Bounds on the magnetization curve of the spin-1/2 Heisenberg antiferromagnet on a 1/4-depleted square lattice, J = (1/2, 1, 1, 2/3)

Spins 1/2 sit on an infinite square lattice with 1/4 of its sites removed. Its 2D cell has six sites (A, B1, B2, C, D1, D2), and C(1,0) is C shifted by (1,0) cells. Each cell's eight bonds form four symmetry classes:
class 1, J₁ = 1/2: A–C, A–C(1,0) (making chains)
class 2, J₂ = 1: B1–B2, B1–B2(−1,0) (making chains)
class 3, J₃ = 1: B1–D1, B2–D2(0,−1) (making dimers)
class 4, J₄ = 2/3: A–D1, A–D2 (making three-site paths)
H = Σ J Sᵢ·Sⱼ − h Σ Sᶻᵢ counts each bond once, with ħ = 1. Bound the ground-state energy per site e at every h ≥ 0, and the field h* at which all spins become polarized.

Decimal bounds and ranges are rounded outwards (lower ends down, upper ends up). Gaps and the trial energy's size come from the rounded bounds.

Let c₁, c₂, c₃, c₄ be the mean of ⟨S·S⟩ over each class, and m that of ⟨Sᶻ⟩, which by site letter is m = (1/6)m(A) + (1/3)m(B) + (1/6)m(C) + (1/3)m(D). Then e = (1/6)c₁ + (1/3)c₂ + (1/3)c₃ + (2/9)c₄ − hm. A piece with total spin T has Tᶻ ≤ T, so any rising line under its levels, plotted against T, is an operator inequality in Tᶻ. Averaged over the piece's symmetry copies, it holds for these means in any state. S₁, S₂, … are a piece's spins as listed, and a sum of spins shares its letter with its quantum number.

The bond A–C has levels −3/4, 1/4 at T = 0, 1, so c₁ ≥ max[−3/4, m(A) + m(C) − 3/4].
The bond B1–B2 likewise gives c₂ ≥ max[−3/4, 2m(B) − 3/4].
The bond B1–D1 likewise gives c₃ ≥ max[−3/4, m(B) + m(D) − 3/4].
The bond A–D1 likewise gives c₄ ≥ max[−3/4, m(A) + m(D) − 3/4].
(a) On the three-arm star {B1, B2, D1, B2(−1,0)}, K = S₂+S₃+S₄ and T = S₁+K give S₁·K = (1/2)T(T+1) − (1/2)K(K+1) − 3/8. Its lowest level for each T is −3/4, −5/4, 3/4 at T = 0, 1, 2, and Tᶻ averages to 3m(B) + m(D). So
  2c₂ + c₃ ≥ max[−5/4, 6m(B) + 2m(D) − 13/4].
(b) The three-arm star {A, C, D1, D2} has the levels of (a), and Tᶻ averages to m(A) + m(C) + 2m(D). So
  c₁ + 2c₄ ≥ max[−5/4, 2m(A) + 2m(C) + 4m(D) − 13/4].
(c) On the two-arm star {A, C, C(1,0)}, K = S₂+S₃ and T = S₁+K give S₁·K = (1/2)T(T+1) − (1/2)K(K+1) − 3/8. Its lowest level for each T is −1, 1/2 at T = 1/2, 3/2, and Tᶻ averages to m(A) + 2m(C). So
  2c₁ ≥ max[−1, (3/2)m(A) + 3m(C) − 7/4].

Minimizing e under these, with c₁ ≤ 1/4, c₂ ≤ 1/4, c₃ ≤ 1/4, c₄ ≤ 1/4, |m(A)| ≤ 1/2, |m(B)| ≤ 1/2, |m(C)| ≤ 1/2 and |m(D)| ≤ 1/2, gives a broken line:
h | optimal c₁, c₂, c₃, c₄ | optimal m(A), m(B), m(C), m(D) | e ≥
0 to 1/3 | −1/2, −1/4, −3/4, −3/8 | 0, 1/4, 1/4, −1/4 | −1/2 − (1/24)h
1/3 to 9/13 | 1/28, −1/4, −3/4, −9/14 | 5/14, 1/4, 3/7, −1/4 | −79/168 − (11/84)h
9/13 to 1 | −1/2, −1/2, −1/4, −3/8 | 0, 1/8, 1/4, 3/8 | −5/12 − (5/24)h
1 to 173/96 | −5/28, −13/28, −9/28, −15/28 | −1/14, 1/7, 1/2, 2/7 | −23/56 − (3/14)h
173/96 to 3 | 1/4, −11/20, −3/20, 1/4 | 1/2, 1/10, 1/2, 1/2 | −49/360 − (11/30)h
above 3 | 1/4, 1/4, 1/4, 1/4 | 1/2, 1/2, 1/2, 1/2 | 19/72 − (1/2)h
As e is concave in h, and its slope is at least −1/2, only the corners need proof, each by a positive combination of the inequalities. For example:
  h = 0: e = (1/6)c₃ + (1/6)(2c₂ + c₃) + (1/9)(c₁ + 2c₄) + (1/18)c₁ ≥ −1/8 − 5/24 − 5/36 − 1/36 = −1/2
  h = 1: e = (1/15)(c₂ − 2m(B)) + (1/5)(c₃ − m(B) − m(D)) + (1/15)(c₄ − m(A) − m(D)) + (2/15)(2c₂ + c₃) + (11/180)(c₁ + 2c₄) + (1/60)(c₁ + 2c₄ − 2m(A) − 2m(C) − 4m(D)) + (1/45)(4c₁ − 3m(A) − 6m(C)) ≥ −1/20 − 3/20 − 1/20 − 1/6 − 11/144 − 13/240 − 7/90 = −5/8
  h = 3: e = (1/9)(−m(A)) + (1/3)(−m(C)) + (4/9)(−m(D)) + (1/6)(c₁ − m(A) − m(C)) + (1/3)(c₂ − 2m(B)) + (1/3)(c₃ − m(B) − m(D)) + (2/9)(c₄ − m(A) − m(D)) ≥ −1/18 − 1/6 − 2/9 − 1/8 − 1/4 − 1/4 − 1/6 = −89/72

Trial states give upper bounds. In the cone state the spins have azimuth 0° at A, 0° at B1, 180° at B2, 180° at C, 180° at D1, 180° at D2, advancing by 0° and 180° per cell along the axes, and one polar angle θ. So e ≤ −(19/72) sin²θ + (19/72) cos²θ − (1/2)h cos θ, which is least at cos θ = (9/19)h, up to 1.
State 1 has each class-3 bond at its lowest level with T = Tᶻ = 0, and the other spins up: c₁ = 1/4, c₂ = 0, c₃ = −3/4, c₄ = 0 and m = 1/6, so e ≤ −5/24 − (1/6)h.
State 2 has all spins up: c₁ = 1/4, c₂ = 1/4, c₃ = 1/4, c₄ = 1/4 and m = 1/2, so e ≤ 19/72 − (1/2)h.

The pieces are added one at a time below. Gaps are relative to 0.263, the size of the trial energy at h = 0. The last column is what the inequalities allow once e is at most the trial energy, before that is rounded.
h | e ≥ from bonds | with (a) | with (b) | with (c) | e ≤ | gap | m over its saturated value
0 | −0.792 | −0.625 | −0.514 | −0.500 | −0.263 (cone) | 90% | ≤ 0.60
0.5 | −0.792 | −0.625 | −0.538 | −0.536 | −0.293 (cone) | 92% | ≤ 0.76
1 | −0.792 | −0.725 | −0.637 | −0.625 | −0.382 (cone) | 92% | ≤ 0.86
1.5 | −0.875 | −0.825 | −0.745 | −0.733 | −0.530 (cone) | 77% | 0.04 to 0.95
2 | −0.959 | −0.925 | −0.870 | −0.870 | −0.737 (cone) | 51% | 0.27 to 1.00
2.5 | −1.070 | −1.053 | −1.053 | −1.053 | −0.986 (state 2) | 25% | 0.54 to 1.00

Above h = 3 the lower bound equals the polarized state's energy, so h* ≤ 3. The cone is lower than that state up to h = 19/9. Small tilts εu, with u = −1, −7, 7, 0, 2, 2 on A, B1, B2, C, D1, D2 and reversed with each step along the second axis, do better. As Σ(uᵢ − uⱼ)² is 2, 392, 162 and 18 by class, they change a cell's energy by ε²/2 times hΣSᵢuᵢ² − ΣJSᵢSⱼ(uᵢ − uⱼ)² = (107/2)h − 567/4, which is negative for h < 567/214. So 2.649 ≤ h* ≤ 3.000.